Lower bounds from spin-reflection positivity for a 12-site piece of the square lattice in the Hubbard model

The sites, with one orbital each, lie on a square grid:

 1   2
 3   4   5       6
     7   8   9  10
    11  12

The 14 nearest-neighbour bonds are 1–2, 3–4–5, 7–8–9–10, 11–12, 1–3, 2–4, 4–7, 5–8, 6–10, 7–11 and 8–12. The Hamiltonian is H = −t Σ hᵢⱼ + U Σ nᵢ↑nᵢ↓, where hᵢⱼ = Σσ (c†ᵢσ cⱼσ + h.c.) hops along a bond. Here t = 1 and U = 12, so energies are in units of t.

E(M) is the lowest energy of this finite lattice model with 12 electrons and Sᶻ = M, that is, with total spin at least M. We certify these energies and the spin gap.

Bounds are rounded outwards (lower ones down, upper ones up), unless marked ≈. Differences and percentages come from the printed numbers, and errors marked < are rounded up.

Sites 2, 3, 5, 6, 7, 9 and 12 form one sublattice, against five in the other, and we start from half the difference, M = 1. Exchange particles and holes for the down spins, with a sign on one sublattice. A state becomes a 792×792 matrix W, indexed by the occupations a of seven up electrons and b of seven down holes. H acts as L(W) = TW + WT + D∘W, where T is the spinless hopping, ∘ multiplies entries, and D(a, b) = 84 − 12a·b. The cross term is minus a Gram matrix.

Replacing a Hermitian W by |W| can't raise that term and changes no other, so some lowest state has W₀ ⪰ 0 (Lieb). If W ≻ 0 and L(W) ⪰ eW, then E(1) tr(W₀W) = tr(W₀L(W)) ≥ e tr(W₀W). This matrix form of Barta's bound needs only 792×792 factorizations for 627,264 amplitudes. The one-electron levels are ±2.705, ±1.932, ±1.414, ±0.827, ±0.518 and 0 (twice). W = 1 has L(W) = 2T, so the lowest seven give e ≈ 2×(−7.396) = −14.792. The best determinant found gives −2.29362 and a converged Lanczos vector −2.93394. Errors below are measured from the latter, as shares of the correlation energy between the two, 0.64032.

The matrix exp(−βT) is a projected spin-density-wave state, and multiplying its entries by exp(−gD), a Gutzwiller factor, keeps it positive. With tr W² = 1 and δ = 10⁻⁷ added to the diagonal, the largest e and the Rayleigh quotient bracket E(1) (a dash is below −100):

β | g = 0 | g = 0.05 | g = 0.1 | g = 0.2 | g = 0.3
0.07 | [−9.3, −1.6] | [−11.6, −1.0] | [−13, −0.5] | [−15, −0.1] | [−15, 0.0]
0.15 | [−4.4, −2.39] | [−8.3, −1.8] | [−11.0, −1.1] | [−14, −0.3] | [−15, −0.1]
0.2 | [−10.5, −2.34] | [−6.5, −2.16] | [−9.9, −1.4] | [−14, −0.5] | [−15, −0.1]
0.4 | [−62, 0.4] | [−8.8, −2.40] | [−6.0, −2.26] | [−11.7, −0.9] | [−14, −0.2]
0.7 | [–, 6.2] | [−25, −0.9] | [−5.4, −2.57] | [−10.0, −1.3] | [−14, −0.4]
1.5 | [–, 14.4] | [−47, 3.3] | [−15, −1.6] | [−9.1, −1.7] | [−12.6, −0.6]

The best lower bound here, at β = 0.15 and g = 0, errs by 229%, and the best upper bound, at β = 0.7 and g = 0.1, by 57%. Lanczos vectors grown from W = 1 needn't be positive, so δ is tuned for their lower bounds.

steps | least eigenvalue of W | δ | E(1) ≥ | error | E(1) ≤ | error
4 | 0.006 | 0.01 | −4.74 | 282% | −2.452 | 75%
8 | −0.01 | 0.03 | −6.68 | 585% | −2.722 | 33%
12 | −0.009 | 0.1 | −9.49 | >1000% | −2.802 | 21%
16 | −0.01 | 0.1 | −10.20 | >1000% | −2.870 | 10%
24 | −0.004 | 0.03 | −11.54 | >1000% | −2.9264 | 1.2%
32 | −0.001 | 0.003 | −10.22 | >1000% | −2.93329 | 0.10%
48 | −10⁻⁴ | 3×10⁻⁴ | −5.91 | 465% | −2.93394 | <0.002%

After 193 Lanczos steps, W's eigenvalues begin 0.504, 0.253, 0.233, 0.209 and 0.188. With δ = 10⁻¹⁰ it proves −2.93396 ≤ E(1) ≤ −2.93394, in 11 s. Other sectors go the same way.

M | size of W | free electrons | E(M) ≥ | E(M) ≤ | E(M) − E(M − 1)
0 | 924 | −14.792 | −2.9340 | −2.9339 | –
1 | 792 | −14.792 | −2.9340 | −2.9339 | [−0.0001, 0.0001]
2 | 495 | −13.756 | −2.6284 | −2.6283 | [0.3055, 0.3057]
3 | 220 | −12.102 | −2.2161 | −2.2160 | [0.4122, 0.4124]
4 | 66 | −9.274 | −1.7332 | −1.7331 | [0.4828, 0.4830]
5 | 12 | −5.410 | −0.9813 | −0.9812 | [0.7518, 0.7520]
6 | 1 | 0.000 | 0.0000 | 0.0000 | [0.9812, 0.9813]

So E(1) belongs to a triplet, no state lies more than 0.0001 below it, and the lowest state of higher spin is 0.3055 to 0.3057 above it, against 1.036 for free electrons.